Laser alignment of bromodichloromethane at 5 GW/cm²

Treat bromodichloromethane (SMILES ClC(Cl)Br) as a rigid rotor with polarizabilities 11.29, 10.23 and 7.47 Å³ along its principal axes of inertia a, b and c (B3LYP/def2-SVPD), in a linearly polarized, nonresonant laser. With no angular momentum about the polarization, a state is a function of the polarization's direction n = (x, y, z) in that frame. In GHz, with L = −i n×∇ on the unit sphere, rounded rotational constants, a coupling of 0.3163 per Å³·GW/cm² and an isotropic shift dropped,

H = 3.21 L_x² + 1.78 L_y² + 1.18 L_z² − 6.04x² − 4.36y².

Ignoring nuclear spin, bound the ground level E, the distance δ to the lowest level that is odd under n → −n, and the alignment ⟨x²⟩. All claims are about this model, not about experiment.

Bounds, including derived ones, are rounded outwards (lower ones down, upper ones up). Percentages come from the printed numbers.

Write X = x², Y = y² and Z = z², so that X + Y + Z = 1. Since ‖(iL_x − w·yz)ψ‖² ≥ 0, L_x² ≥ w(Z − Y) − w²YZ for any real w, and cyclically for the other axes. The choices w = (−0.406, 1.01, −0.604) give

3.21 L_x² ≥ −1.30326(Z − Y) − 0.52912356YZ,
1.78 L_y² ≥ 1.7978(X − Z) − 1.815778ZX,
1.18 L_z² ≥ −0.71272(Y − X) − 0.43048288XY,

so H ≥ U ≈ −3.5295X − 3.7695Y − 3.1011Z − 0.5291YZ − 1.8158ZX − 0.4305XY. A quadratic on a triangle is lowest at a corner, or at a stationary point of an edge or of the inside. The corners give −3.5295, −3.7695 and −3.1011, and the stationary points −3.7945 at (0.618, 0, 0.382), −3.7905 at (0.221, 0.779, 0) and −3.7966 at (0.462, 0.295, 0.243). Hence E ≥ −3.797, where the potential alone gives −6.04.

The table shows what each square is worth, with the other w's optimized again. If the w's add to zero, U is the local energy of the exponential of a quadratic form, as in Barta's method. Slack is the distance to the best upper bound below, −3.67379863, relative to the zero-point energy 2.37.

choice | bound | slack
all three free | −3.797 | 5.2%
sum zero: (−0.406, 1.01, −0.604) | −3.797 | 5.2%
without 3.21 L_x² | −4.120 | 19%
without 1.78 L_y² | −4.306 | 27%
without 1.18 L_z² | −4.025 | 15%

Here the third free parameter gains almost nothing over Barta's form.

From above, a constant has energy −10.4/3, so E ≤ −3.466, too high by 8.8% of the zero-point energy. To converge, keep the spherical harmonics of one parity up to degree J (Ritz's upper bound), and among the rest replace the potential by −6.04. That lowers H and leaves only degree J + 2 coupled, while higher degrees lie above 1.18(J + 4)(J + 5) − 6.04.

J (even, odd) | E | odd level | δ | time
0, 1 | [−3.74, −3.46] | [−1.629, −1.535] | [1.83, 2.21] | 10 ms
2, 3 | [−3.67388, −3.67293] | [−1.61605, −1.61589] | [2.0568, 2.0580] | 10 ms
4, 5 | [−3.67379925, −3.67379863] | [−1.616041929, −1.616041873] | [2.05775, 2.05776] | 10 ms

This passes the three squares at J = 0. Without the laser δ would be 2.96, so it is now 0.70 of that. E is concave in the coefficient 6.04 of −x², with slope −⟨x²⟩. It is at least −3.649214 at 5.98 and −3.698472 at 6.1, and at most −3.673798 midway. So (−3.649214 + 3.673798)/0.06 ≤ ⟨x²⟩ ≤ (−3.673798 + 3.698472)/0.06, and the a axis of bromodichloromethane has 0.4097 ≤ ⟨x²⟩ ≤ 0.4113. The last Ritz state has means (0.41, 0.32, 0.269) for (X, Y, Z), uncertified.

Gaps and ratios use the printed bounds unless stated. Intermediate decimals and uncertified values are each rounded from full precision.